Which operators carry a lower bound: 5 electrons in 4 orbitals of CuF(CO)⁺ with its Cu–C bond stretched to 1.95 Å

CuF(CO)⁺, linear at the metal, with its Cu–C bond stretched from 1.75 to 1.95 Å. It lies along z. Bond lengths in Å: C–O 1.15. We keep 5 electrons in 4 localized ROHF/def2-SVP orbitals of the doublet, and freeze the other 46. Filled in the mean field: 1 = sp(C), 2 = πy(C–O). Half filled: 3 = dz²(Cu). Empty: 4 = πy*(C–O).

Let a_p and b_p remove an up and a down electron from orbital p, and E_pq = a_p†a_q + b_p†b_q. Then H = Σ h_pq E_pq + ½ Σ (pq|rs) (E_pq E_rs − δ_qr E_ps) is defined by these rounded integrals, with h_pq = h_qp and (pq|rs) = (qp|rs) = (rs|pq). Any others are set to zero. That can drop small repulsion integrals, apart from their mean field, which we add to h. With that and the rounding, this H is only a model of the active space. Energies are in millihartree.
h11 = −2735, h22 = −2460, h33 = −2160, h44 = −2206, h13 = −37, h24 = −114
(11|11) = 646, (11|22) = 366, (11|33) = 353, (11|44) = 491, (22|22) = 635, (22|33) = 192, (22|44) = 537, (33|33) = 1010, (33|44) = 242, (44|44) = 569
(12|12) = 16, (13|13) = 11, (14|14) = 63, (24|24) = 152
(11|13) = −11, (11|24) = 107, (22|13) = −16, (22|24) = −110, (33|13) = 77, (33|24) = 39, (44|13) = −20, (44|24) = 13
(12|14) = 30, (12|23) = −2, (12|34) = −4, (13|24) = −4, (14|23) = −4, (14|34) = −8

E₀ is the lowest energy of this finite-basis H for 5 electrons with total spin 1/2. ⟨H⟩ is linear in the moments γ_pq = ⟨E_pq⟩ and Γ(pq|rs) = ⟨E_pq E_rs⟩ − δ_qr γ_ps, the spin-free one- and two-electron reduced density matrices (RDMs). As H is real, we can take the state to be real, with γ_pq = γ_qp and Γ(pq|rs) = Γ(rs|pq) = Γ(qp|sr). Minimizing ⟨H⟩ over all values of the moments that meet a chosen set of necessary conditions is a semidefinite program, and gives a lower bound (the variational 2-RDM method, or bootstrap).

Our operators are the excitations E_pq, the triplet excitations M_pq = √6 b_p†a_q, the singlet pairs S_pq = b_q a_p + b_p a_q, the triplet pairs T_pq = √6 a_q a_p, the hole pairs S† and T†, and c_p = √2 a_p and c†. The square roots only clear fractions. Averaging a state over all directions of its spin leaves γ and Γ unchanged, so we always do so, for trial states too. Then γ and Γ determine the averages of our operators' products. Normal ordering gives
⟨M_pq†M_rs⟩ = 3δ_pr γ_qs − Γ(qp|rs) − 2Γ(qs|rp)
⟨S_pq†S_rs⟩ = Γ(pr|qs) + Γ(ps|qr)
⟨T_pq†T_rs⟩ = Γ(pr|qs) − Γ(ps|qr)
For holes, add 2δ_pq w_rs + 2δ_rs w_pq − δ_ps w_rq − δ_rq w_ps to each Γ(pq|rs), where w = δ − γ.

The N-representability conditions that we impose are:
- Sum rules, two for the number of electrons and one for the total spin: R = Σ γ_pp − 5, R_pq = Σ_r Γ(pq|rr) − 4γ_pq and V = Σ Γ(pq|qp) + 4 are zero.
- Box bounds: 0 ≤ γ_pp ≤ 2, 0 ≤ Γ(pp|qq) ≤ 4, and any other γ is within ±1 and Γ within ±2.
- ⟨A†A⟩ ≥ 0 for each single operator A above.
- The square O†O has ⟨O†O⟩ ≥ 0 for every real combination O of the operators in a chosen basis, so that their moment matrix ⟨A†B⟩ is positive semidefinite. It has a block for each type of operator, and the constant 1 counts as type E. Complete blocks give the P (S, T), Q (S†, T†) and G (E, M) conditions.

This H is small enough to diagonalize, so we do that first. To make a trial state, we take the main kets of the exact lowest state, and optimize and round their amplitudes. This trial state, which we don't normalize, gives an upper bound. In its kets, pq creates the singlet pair a_p†b_q† + a_q†b_p†, pp creates a_p†b_p†, and a lone p creates a_p†.
ψ = 100|11 22 3⟩ − 16|11 44 3⟩ − 5|22 44 3⟩ + 3|11 24 3⟩ − |22 44 1⟩
Its energy is U ≈ −8786.003, and its correlation energy, counted from its first ket, is 28. The orbitals hold 2.00, 1.95, 1.00 and 0.06 electrons, each rounded separately. By the gap we mean U minus the lower bound, and by a gain or loss a rise or fall of the lower bound. We also use E₀ to judge our progress and decide when to stop.

We start with all 73 operators in the basis. The bound is then −8786.177, and the gap is 0.174. Adding the T1 and T2 conditions as well, ⟨O†O + OO†⟩ ≥ 0 for every cubic O, would leave 0.066. The question is which of our operators the bound needs, if we let the gap grow to a limit of about 2.6. Choices are made before rounding, and ties or very near ties are broken arbitrarily. Gains, losses and computed bounds follow from the rounded gaps, so a very small gain or loss shows as zero. Moments, matrix entries, weights and other diagnostics are each rounded from unrounded values, so they can disagree in the last digits, or show as zero when small. Numbers are computed in floating point unless they are called proved. Proved bounds are rounded outwards, and the windows between them come from the printed numbers, as do percentages. By the minimizer we mean the optimal moments, taken near their analytic centre if they aren't unique.

Leaving aside the smallest blocks:
block | operators | gap without it | gap with no other block
E | 17 | 0.182 | 27.37
M | 16 | 0.284 | 176.8
S | 10 | 0.230 | 569
S† | 10 | 6.08 | 237.5
T | 6 | 0.174 | 2414
T† | 6 | 0.178 | 2355

The dual solution is a certificate: it writes ⟨H⟩ as the bound plus nonnegative terms, such as weighted squares. A term's slack is its value in ψ, so the slacks add up to the gap and show where the bound, or ψ, falls short. In a tight certificate, an operator's square can therefore have a large weight only if the operator nearly annihilates ψ. A certificate's split into squares isn't unique, so squares that we quote in different places can come from different splits.

These are some of the certificate's main squares:
weight | operator | slack
214 | S24† − 0.24 S22† + 0.08 S11† + … | 0.004
186 | E44 + E22 + 0.97 E11 − 3.95 + … | 0.007
82 | S22† + 0.52 S11† + 0.19 S44† − 0.11 S13† | 0.006
69 | M12 + 0.3 M21 − 0.06 M23 + 0.05 M14 + … | 0.003
55 | E24 + 0.16 E42 − 0.07 E22 + 0.12 + … | 0.009
48 | S44 + 0.17 S22 − 0.09 S24 + 0.05 S11 + … | 0.053
42 | M24 + 0.32 M22 + 0.27 M11 − 0.16 M42 + … | 0.013
Since S24† puts an electron into the nearly full πy(C–O), it nearly annihilates ψ, and its square averages to only 0.0035 there.
The sum E22 + E44 counts the electrons in πy(C–O) and πy*(C–O) together, and that number fluctuates much less than its parts: its variance is 0.010 in ψ, against 0.11 for E44 alone.
To see why S22† and S44† go together, note that S22†|11 44 3⟩ = S44†|11 22 3⟩. These kets have amplitudes −16 and 100 in ψ, so they cancel in S22† + 0.16 S44†. Its square averages to 0 in ψ, against 0.10 for S22† alone.

Losses from leaving out sum rules instead: the R_pp → 0.158; the other R_pq → 0.000; the spin rules → 0.000; all but R → 0.268.

We first remove the whole of blocks E, T, T†, c and c†, which leaves a gap of 0.186. We then try removing each operator in turn, and drop M34, S12, S14, S23, S24 and S34, which add little. That leaves a gap of 0.190. From here we remove one operator at a time. Removing an operator is like adding an infinite ε to its diagonal entry in the moment matrix. As ε grows, the bound falls at the rate Z, the operator's diagonal entry in the certificate's Gram matrix. But Z shrinks as other operators take over, at first over the range r = −Z/(dZ/dε). So Zr is a rough guide to the loss. It is usually too low, and far too low if the others can't take over fully. One extra solve gives Z and r for every operator, from the interior-point solver's Hessian on the central path at a barrier weight of gap/200. The first time, we try every removal by solving again. After that we try the four with the least Zr, five at random, and those that lost least when last tried. We take the one that loses least, and the tables show it with a random sample of the others that we tried.

Next we remove M22, which leaves a gap of 0.195.

With 29 operators left, the gap is 0.195. We try 11 removals, and show 6.
operator | Z | r | Zr | loss
M12 | 81 | 0.0071 | 0.58 | 0.521
M32 | 0.0079 | 3.9 | 0.031 | 0.039
M33 | 0.00051 | 3.2 | 0.002 | 0.018
M43 | 0.0075 | 2.3 | 0.017 | 0.030
S33 | 35 | 0.00058 | 0.020 | 0.009
S33† | 176 | 0.024 | 4.2 | 60.3
We remove S33, which takes a singlet pair from dz²(Cu).
The new minimizer has Γ(34|34) = −0.00143 (0.0000 in ψ; coefficient 0 in ⟨H⟩), Γ(24|24) = −0.3173 (−0.311 in ψ; coefficient 152 in ⟨H⟩, counting every term with this moment), Γ(11|11) = 1.99, Γ(12|12) = 0.02, Γ(13|13) = 0.000, Γ(14|14) = −0.096, Γ(22|22) = 1.944, Γ(23|23) = 0.0001, Γ(33|33) = 0 and Γ(44|44) = 0.0564. For O = S33 + 0.9 S44 + 0.15 S22 + 0.04 S11,
⟨O†O⟩ = 2Γ(33|33) + 1.62Γ(44|44) + 0.045Γ(22|22) + 0.0032Γ(11|11) + 3.6Γ(34|34) + 0.6Γ(23|23) + 0.16Γ(13|13) + 0.54Γ(24|24) + 0.144Γ(14|14) + 0.024Γ(12|12) = 0.1852 (diagonal) − 0.1898 (cross terms) = −0.0046, against 0.0013 in ψ.

With 28 operators left, the gap is 0.204. We try 9 removals, and show 6.
operator | Z | r | Zr | loss
M23 | 0.47 | 0.26 | 0.12 | 0.173
M24 | 60 | 0.019 | 1.1 | 15.00
M33 | 0.00082 | 3.0 | 0.002 | 0.016
M43 | 0.0068 | 2.3 | 0.016 | 0.028
S13 | 0.027 | 0.87 | 0.023 | 0.042
S23† | 0.29 | 0.078 | 0.023 | 1.336
We remove M33, which flips the spin in dz²(Cu).
The new minimizer has Γ(23|34) = 0.10 (−0.02 in ψ; coefficient 0 in ⟨H⟩). For A = M24, B = M42 and C = M33,
⟨A†A⟩ = 3γ44 − 2Γ(22|44) − Γ(24|42) = 0.156
⟨A†B⟩ = −3Γ(24|24) = 0.952, ⟨B†B⟩ = 3γ22 − 2Γ(22|44) − Γ(24|42) = 5.81
⟨A†C⟩ = −2Γ(23|34) − Γ(24|33) = −0.257, ⟨B†C⟩ = −2Γ(23|34) − Γ(24|33) = −0.26, ⟨C†C⟩ = 3γ33 − 3Γ(33|33) = 3.00
So O = A − 0.16B + 0.1C has ⟨O†O⟩ = −0.013, against 0.030 in ψ.

With 27 operators left, the gap is 0.220. We try 10 removals, and show 6.
operator | Z | r | Zr | loss
M12 | 80 | 0.0065 | 0.52 | 0.582
M21 | 7.4 | 0.050 | 0.37 | 0.219
M31 | 0.010 | 3.5 | 0.035 | 0.053
M32 | 0.011 | 5.3 | 0.058 | 0.059
M43 | 0.0080 | 2.2 | 0.018 | 0.033
S13 | 0.027 | 0.88 | 0.024 | 0.043
We remove M43, which moves an electron from dz²(Cu) to πy*(C–O) and flips its spin.
The new minimizer has Γ(11|44) = 0.109 (0.103 in ψ). For A = M14, B = M41, C = M32 and D = M43,
⟨A†A⟩ = 3γ44 − 2Γ(11|44) − Γ(14|41) = 0.01578
⟨A†B⟩ = −3Γ(14|14) = 0.2903, ⟨B†B⟩ = 3γ11 − 2Γ(11|44) − Γ(14|41) = 5.82
⟨A†C⟩ = −2Γ(13|24) − Γ(14|23) = −0.0537, ⟨B†C⟩ = −2Γ(12|34) − Γ(14|32) = 0.00, ⟨C†C⟩ = 3γ22 − 2Γ(22|33) − Γ(23|32) = 2.92
⟨A†D⟩ = −3Γ(14|34) = −0.0472, ⟨B†D⟩ = 3γ13 − 2Γ(13|44) − Γ(14|43) = 0.01, ⟨C†D⟩ = −3Γ(23|43) = 0.00, ⟨D†D⟩ = 3γ33 − 2Γ(33|44) − Γ(34|43) = 2.90
So O = A − 0.05B + 0.02C + 0.02D has ⟨O†O⟩ = −0.00043, against 0.0015 in ψ.

With 26 operators left, the gap is 0.253. We try 11 removals, and show 6.
operator | Z | r | Zr | loss
M11 | 20 | 0.0024 | 0.048 | 0.122
M23 | 0.54 | 0.26 | 0.14 | 0.289
M31 | 0.0057 | 2.7 | 0.015 | 0.031
S44 | 59 | 0.018 | 1.1 | 2.335
S12† | 134 | 0.0022 | 0.29 | 1.171
S14† | 56 | 0.00020 | 0.011 | 8.04
We remove M31, which moves an electron from sp(C) to dz²(Cu) and flips its spin.
The new minimizer has Γ(11|24) = 0.107 (0.098 in ψ; coefficient 214 in ⟨H⟩) and Γ(24|24) = −0.318 (−0.311 in ψ; coefficient 152 in ⟨H⟩). For A = M24, B = M11, C = M42 and D = M31,
⟨A†A⟩ = 3γ44 − 2Γ(22|44) − Γ(24|42) = 0.1567
⟨A†B⟩ = −Γ(11|24) − 2Γ(12|41) = −0.0011, ⟨B†B⟩ = 3γ11 − 3Γ(11|11) = 0.0019
⟨A†C⟩ = −3Γ(24|24) = 0.9527, ⟨B†C⟩ = −Γ(11|24) − 2Γ(12|41) = −0.0011, ⟨C†C⟩ = 3γ22 − 2Γ(22|44) − Γ(24|42) = 5.814
⟨A†D⟩ = −Γ(13|24) − 2Γ(14|23) = −0.062, ⟨B†D⟩ = −3Γ(11|13) = −0.028, ⟨C†D⟩ = −2Γ(12|43) − Γ(13|42) = −0.01, ⟨D†D⟩ = 3γ11 − 2Γ(11|33) − Γ(13|31) = 2.99
So O = A + 0.5B − 0.16C + 0.02D has ⟨O†O⟩ = −0.0016, against 0.0013 in ψ.

With 25 operators left, the gap is 0.284. We try 9 removals, and show 6.
operator | Z | r | Zr | loss
M11 | 18 | 0.0037 | 0.067 | 0.113
M13 | 3.9 | 0.022 | 0.086 | 0.751
M14 | 16 | 0.0028 | 0.045 | 0.114
M32 | 0.0039 | 5.0 | 0.020 | 0.038
S14† | 50 | 0.00023 | 0.012 | 8.10
S34† | 0.13 | 5.8 | 0.75 | 0.698
We remove M32, which moves an electron from πy(C–O) to dz²(Cu) and flips its spin.
The new minimizer has γ13 = 0.034 (0.000 in ψ; coefficient −74 in ⟨H⟩). For A = M12, B = M21, C = M23 and D = M32,
⟨A†A⟩ = 3γ22 − 2Γ(11|22) − Γ(12|21) = 0.01508
⟨A†B⟩ = −3Γ(12|12) = −0.0462, ⟨B†B⟩ = 3γ11 − 2Γ(11|22) − Γ(12|21) = 0.1623
⟨A†C⟩ = −3Γ(12|32) = 0.0040, ⟨B†C⟩ = 3γ13 − Γ(12|23) − 2Γ(13|22) = 0.027, ⟨C†C⟩ = 3γ33 − 2Γ(22|33) − Γ(23|32) = 0.105
⟨A†D⟩ = −Γ(12|23) − 2Γ(13|22) = −0.074, ⟨B†D⟩ = −3Γ(12|32) = 0.004, ⟨C†D⟩ = −3Γ(23|23) = 0.00, ⟨D†D⟩ = 3γ22 − 2Γ(22|33) − Γ(23|32) = 2.94
So O = A + 0.3B − 0.1C + 0.02D has ⟨O†O⟩ = −0.0011, against 0.0018 in ψ.

With 24 operators left, the gap is 0.322. We try 12 removals, and show 5.
operator | Z | r | Zr | loss
M11 | 12 | 0.0061 | 0.073 | 0.089
M12 | 101 | 0.026 | 2.6 | 2.620
M14 | 26 | 0.0044 | 0.11 | 0.978
M41 | 0.10 | 1.4 | 0.14 | 0.310
M44 | 5.6 | 0.026 | 0.15 | 33.0
We remove M11, which flips the spin in sp(C).
The new minimizer has γ13 = 0.031 (0.000 in ψ; coefficient −74 in ⟨H⟩). For A = M11 and B = M13,
⟨A†A⟩ = 3γ11 − 3Γ(11|11) = 0.000
⟨A†B⟩ = 3γ13 − 3Γ(11|13) = 0.0077, ⟨B†B⟩ = 3γ33 − 2Γ(11|33) − Γ(13|31) = 0.003
So O = A − 0.8B has ⟨O†O⟩ = −0.010, against 0.0026 in ψ.

With 23 operators left, the gap is 0.411. We try 13 removals, and show 5.
operator | Z | r | Zr | loss
M21 | 8.0 | 0.11 | 0.88 | 9.43
M41 | 0.14 | 2.3 | 0.32 | 0.773
M44 | 5.8 | 0.023 | 0.13 | 33.0
S13 | 0.061 | 7.1 | 0.43 | 0.560
S44 | 74 | 0.019 | 1.4 | 3.19
We remove S13, which takes a singlet pair from sp(C) and dz²(Cu).
The new minimizer has Γ(14|34) = 0.104 (0.01 in ψ; coefficient −16 in ⟨H⟩), Γ(11|33) = 1.99, Γ(12|32) = −0.02, Γ(13|31) = −0.98, Γ(22|22) = 1.95, Γ(24|24) = −0.308 and Γ(44|44) = 0.055. For O = S44 − 0.2 S13 + 0.16 S22,
⟨O†O⟩ = 2Γ(44|44) + 0.04[Γ(11|33) + Γ(13|31)] + 0.0512Γ(22|22) − 0.8Γ(14|34) + 0.64Γ(24|24) − 0.128Γ(12|32) = 0.110 + 0.040 + 0.100 − 0.083 − 0.197 + 0.003 = −0.027, against 0.043 in ψ.

With 22 operators left, the gap is 0.971. We try 13 removals, and show 6.
operator | Z | r | Zr | loss
M41 | 0.21 | 2.2 | 0.46 | 1.140
M44 | 4.1 | 0.028 | 0.11 | 32.9
S11 | 0.21 | 1.9 | 0.40 | 0.716
S22 | 1.5 | 0.56 | 0.84 | 2.49
S12† | 122 | 0.0095 | 1.2 | 30.9
S23† | 2.5 | 0.018 | 0.045 | 20.56
We remove S11, which takes a singlet pair from sp(C).
The new minimizer has Γ(44|44) = 0.048 (0.055 in ψ), Γ(14|14) = −0.138 (−0.10 in ψ; coefficient 63 in ⟨H⟩), Γ(11|11) = 1.99, Γ(12|12) = 0.02, Γ(22|22) = 1.95 and Γ(24|24) = −0.306. For O = S44 + 0.16 S22 + 0.07 S11,
⟨O†O⟩ = 2Γ(44|44) + 0.0512Γ(22|22) + 0.0098Γ(11|11) + 0.64Γ(24|24) + 0.28Γ(14|14) + 0.0448Γ(12|12) = 0.0960 + 0.0998 + 0.0195 − 0.1958 − 0.0386 + 0.0009 = −0.0182, against 0.0034 in ψ.

Every removal that we try now would take the gap past our limit, so we stop. A check of all the removals shows that the cheapest, of M41, would raise it to 3.54. We end with these 21 operators, for which the bound is −8787.690 and the gap is 1.687:
Complete blocks: S†
Block M: all but M11, M22, M31, M32, M33, M34 and M43
Block S: S22, S44

Losses don't add. Two operators that can stand in for each other lose more together than the sum, and two that need each other lose less. We try a random 40 of the 160 pairs that share an orbital or a block. These are the three that lose most relative to the sum, the two that lose least, and three more at random:
A | B | without A | without B | without both
M12 | M14 | 130.5 | 130.6 | 134.9
M12 | M41 | 130.5 | 1.85 | 153.3
M13 | S14† | 18.32 | 26.51 | 82.3
M21 | S11† | 11.51 | 47.7 | 103.2
M23 | M41 | 10.49 | 1.85 | 12.05
M23 | M44 | 10.49 | 32.2 | 32.6
M42 | S22 | 2.14 | 1.91 | 9.46
S22† | S24† | 631 | 631 | 665

For comparison, a greedy search upwards from an empty basis picks these, with the gap after each: S13† and S33† → 1891; S22 and S24 → 1398; S44 → 1086; S11 → 830; M21 and M41 → 563; S13 → 492; S11† → 440; M13, M22 and M24 → 305; M44 → 255.0; M42 → 227.3; M14 → 209.5; M12 → 83.1; M11 → 69.4; S24† → 53.7; S22† → 34.2; S44† → 21.96.

For a proof in whole numbers, we take the conditions that we chose, and leave out operators or split blocks wherever that loses little. We then search for whole numbers near their sum-of-squares certificate for 20⟨H⟩, by lattice reduction and simulated annealing, having found nothing good enough for 10⟨H⟩. Each Gram matrix Z below is given by its lower triangle. It is positive semidefinite, since in Gaussian elimination every pivot is positive, and so Σ Z_AB ⟨A†B⟩ ≥ 0.

M12: 1433
M14: −791 999
M21: 472 −312 167
M23: −174 0 −50 38
M41: 78 −94 31 −1 9
Pivots: 1433, 562, 6.8, 0.15, 0.02

M24: 1719
M13: 0 144
M44: 149 90 74
M42: −278 −1 −25 45
Pivots: 1719, 144, 4.8, 0.02

S44: 640
S22: 101 16
Pivots: 640, 0.06

S24†: 5489
S33†: 0 3614
S22†: −1490 0 1376
S13†: −80 935 −281 1191
S11†: −51 55 788 55 717
S44†: −74 0 242 −80 174 52
Pivots: 5489, 3614, 972, 854, 6.2, 0.12

S14†: 2272
S12†: −160 1924
S23†: −80 −90 42
S34†: 20 −83 0 4
Pivots: 2272, 1913, 34, 0.01

Single squares, with |O|² = O†O: 681|T24†|² + 823|T13†|²
Sum rules: −24360 R + 5028 R11 − 660 R13 + 3568 R22 + 1560 R24 + 306 R33 + 4530 R44 − 2 V
Subtract the averages of all these from 20⟨H⟩. For example, these coefficients of 20⟨H⟩ split as follows:
γ24: −4560 = −4896 (M) + 6576 (S†) − 6240 (sum rules)
Γ(11|24): 4280 = 3040 (M) − 320 (S†) + 1560 (sum rules)
Γ(12|21): 320 = −1600 (M) + 1924 (S†) − 4 (sum rules)
Γ(22|24): −4400 = −5960 (S†) + 1560 (sum rules)
Γ(24|24): 3040 = 1668 (M) + 404 (S) + 968 (S†)
The remainder is −175696 − 32γ11 + 6Γ(11|44) + 2568Γ(33|33), which by the box bounds is at least −175760.
So E₀ ≥ −175760/20. The computed bound was −8787.690, so this shorter proof gives up 0.310.

With the trial state, we have proved −8788.000 ≤ E₀ ≤ −8786.003, a window of 1.997, or 7.1% of ψ's correlation energy. Our earlier diagonalization gave E₀ ≈ −8786.069, so the lower bound is off by 1.931 and the upper by 0.066.